Second-order bounds on the π population of O1 in salicylic acid

Salicylic acid, C₇H₆O₃, has the SMILES OC(=O)c1ccccc1O, whose order numbers its heavy atoms. It is held planar, with these (y, z) in Å: O1 (−1.37, 2.52), C2 (−0.14, 1.98), O3 (0.86, 2.70), C4 (−0.11, 0.52), C5 (−1.30, −0.25), C6 (−1.25, −1.63), C7 (0, −2.28), C8 (1.18, −1.55), C9 (1.15, −0.15), O10 (2.32, 0.51), H on O1 (−1.24, 3.49), H on O10 (2.11, 1.48). The other hydrogens lie on the outer bisectors, with C–H = 1.09 Å. Ĥ is the Coulomb Hamiltonian of 8 of its 12 valence π electrons (64 electrons in all are frozen) in 8 orbitals: π₃² π₄² π₅² π₆² of Hartree–Fock (RHF) in 6-31G, and the 4 virtual π combinations closest to the STO-3G space. Its rounded integrals define a finite-basis problem, not the continuum one. Energies are in Eh, with totals counted from E(RHF) = −492.977 Eh. The Fock levels are π₃ −0.506 (43% on O3), π₄ −0.491 (21% on C6), π₅ −0.366 (30% on C4), π₆ −0.329 (30% on C6), π₇ 0.129 (26% on C2), π₈ 0.223, π₉ 0.277 (32% on C2) and π₁₀ 0.445. Percentages are uncertified weights of orbitals on atoms and, below, of vectors in excitations i → a of the RHF determinant (only the largest are listed).

ψ is the lowest of 1764 ¹A′ states (in Cs), and A is the π population of O1, the number of electrons in its atomic orbital. Operators are projected on these states. Atomic orbitals are the valence STO-3G functions, projected on all valence π orbitals, inactive ones included, and Löwdin-orthogonalized. Enclose ⟨A⟩ in ψ with a width quadratic in the error of the trial states φ: configuration interaction with at most a given number of unpaired electrons, the seniority. A sharp floor under the second level may be used. Bounds are rounded outwards. Widths are taken from the printed bounds; other table entries, intermediate steps and diagnostics use unrounded values.

As exceptions, shares of the width and ratios quoted in the text come from the printed numbers. The bound s on the sine of φ's angle to ψ is rounded up.

The one-electron matrix of A has the rounded eigenvalues 0 (×7), 0.505, and the frozen electrons add 0.991. Filling the unrounded ones from either end with 4 pairs gives A₋ = 0.99 ≤ A ≤ A₊ = 2. The second ¹A′ level (56% π₆ → π₇), rounded down, is β = 0.155. A verified Cholesky factorization of Ĥ − β plus a rank-one term proves that only ψ lies below it (this step needs the whole matrix, and is not timed below). Let E and a be the means in φ, r = (Ĥ − E)φ, σ = ‖r‖ and f = (A − a)φ. By Temple and Eckart, the sine of φ's angle to ψ is at most s = σ/√(σ² + (β − E)²).

For x ⊥ φ, subtracting [Ĥ, |x⟩⟨φ| − |φ⟩⟨x|] from A leaves ⟨A⟩ unchanged since ψ is an eigenstate (the hypervirial theorem). In φ, the mean becomes a′ = a − 2⟨r, x⟩ and the spread ρ = ‖f − Kx‖, where K is Ĥ − E projected off φ. Splitting ψ along and across φ then puts ⟨A⟩ between a′ ∓ 2sρ + s²(A∓ − a′ ∓ 2σ‖x‖), and solving Kx ≈ f removes the term linear in s.

Seniority 6 has E = −0.0687 and σ = 0.007396, so s = 0.007396/√(0.007396² + 0.2237²) ≈ 0.0331. It has a = 1.84610, ‖f‖ = 0.2374 and ⟨r, f⟩ = 2.79×10⁻⁶. On f, K has mean 0.55334 and root mean square 0.58439, so the best multiple is x = (0.55334/0.58439²) f = 1.62 f, with ρ = 0.2374×√(1 − (0.55334/0.58439)²) ≈ 0.076. With x minimizing ρ among m vectors f, Kf, …:
m | ms | ρ | ‖x‖ | a′ | 2sρ | lower | upper
0 | – | 0.237 | 0 | 1.84610 | 0.0157 | 1.829 | 1.862
1 | 9 | 0.0763 | 0.385 | 1.84609 | 0.00505 | 1.840 | 1.852
2 | 17 | 0.0248 | 0.463 | 1.84607 | 0.00164 | 1.8434 | 1.8479
4 | 25 | 0.00845 | 0.478 | 1.84610 | 0.000558 | 1.8445 | 1.8469
8 | 36 | 0.000988 | 0.482 | 1.84609 | 6.53×10⁻⁵ | 1.8450 | 1.8464
16 | 52 | 2.74×10⁻⁵ | 0.482 | 1.84609 | 1.81×10⁻⁶ | 1.8451 | 1.8463

At m = 8 the bounds are 1.84609 − 6.53×10⁻⁵ − 0.00109×(0.856 + 0.0071) and 1.84609 + 6.53×10⁻⁵ + 0.00109×(0.154 + 0.0071). The two terms in ρ are then 9.3% of the width, against 95% at m = 0. The last x is 52% π₃ → π₇ and 28% π₃ → π₉, and its largest contribution to a′ − a is −1.1×10⁻⁵ (π₃ π₄ π₅ π₆ → π₇ π₈ π₉ π₁₀).

Diagonalization gives 1.8461, from which these errors are counted. Each row uses the first m within 15% of its best width (before clipping to A's range), and the last column divides its width by 0.00382, the distance from RHF's 1.84991 to the uncertified true 1.84609 (A₋ or A₊ marks a bound no better than that):
φ | dimension | σ | s | error of a | of the last a′ | width at m = 0 | m used | lower | upper | relative width
RHF | 1 | 0.234 | 0.834 | 0.0038 | 0.0096 | 1.0 | 2 | A₋ | A₊ | 260
seniority 0 | 70 | 0.201 | 0.752 | 0.0023 | 0.0060 | 1.0 | 2 | 1.17 | A₊ | 220
seniority 2 | 630 | 0.172 | 0.671 | −0.00029 | 0.0015 | 0.90 | 4 | 1.36 | A₊ | 170
seniority 4 | 1470 | 0.0342 | 0.152 | 0.00023 | 8.1×10⁻⁵ | 0.18 | 8 | 1.825 | 1.851 | 6.8
seniority 6 | 1750 | 0.00740 | 0.0331 | 1.6×10⁻⁵ | 5.2×10⁻⁶ | 0.033 | 8 | 1.8450 | 1.8464 | 0.37

From seniority 0 to seniority 6, s falls 23-fold, the plain width 30-fold and the corrected one 590-fold. The RHF value, 1.84991, is first excluded by seniority 6, and that proves that correlation in this space lowers ⟨A⟩ by 0.0036 to 0.0049. Of the uncertified shift, −0.00382, changes of occupation (chiefly π₅ −0.071, π₆ −0.067, π₇ +0.061, π₈ +0.068 and π₉ +0.038) supply −0.00631. The other 0.00249 is off-diagonal, A_pq times the density matrix, with its largest terms from π₃–π₇ (2×0.127×0.0120 ≈ 0.0030), π₃–π₉ (2×0.117×0.00786 ≈ 0.0018) and π₅–π₇ (2×0.0163×(−0.0492) ≈ −0.0016).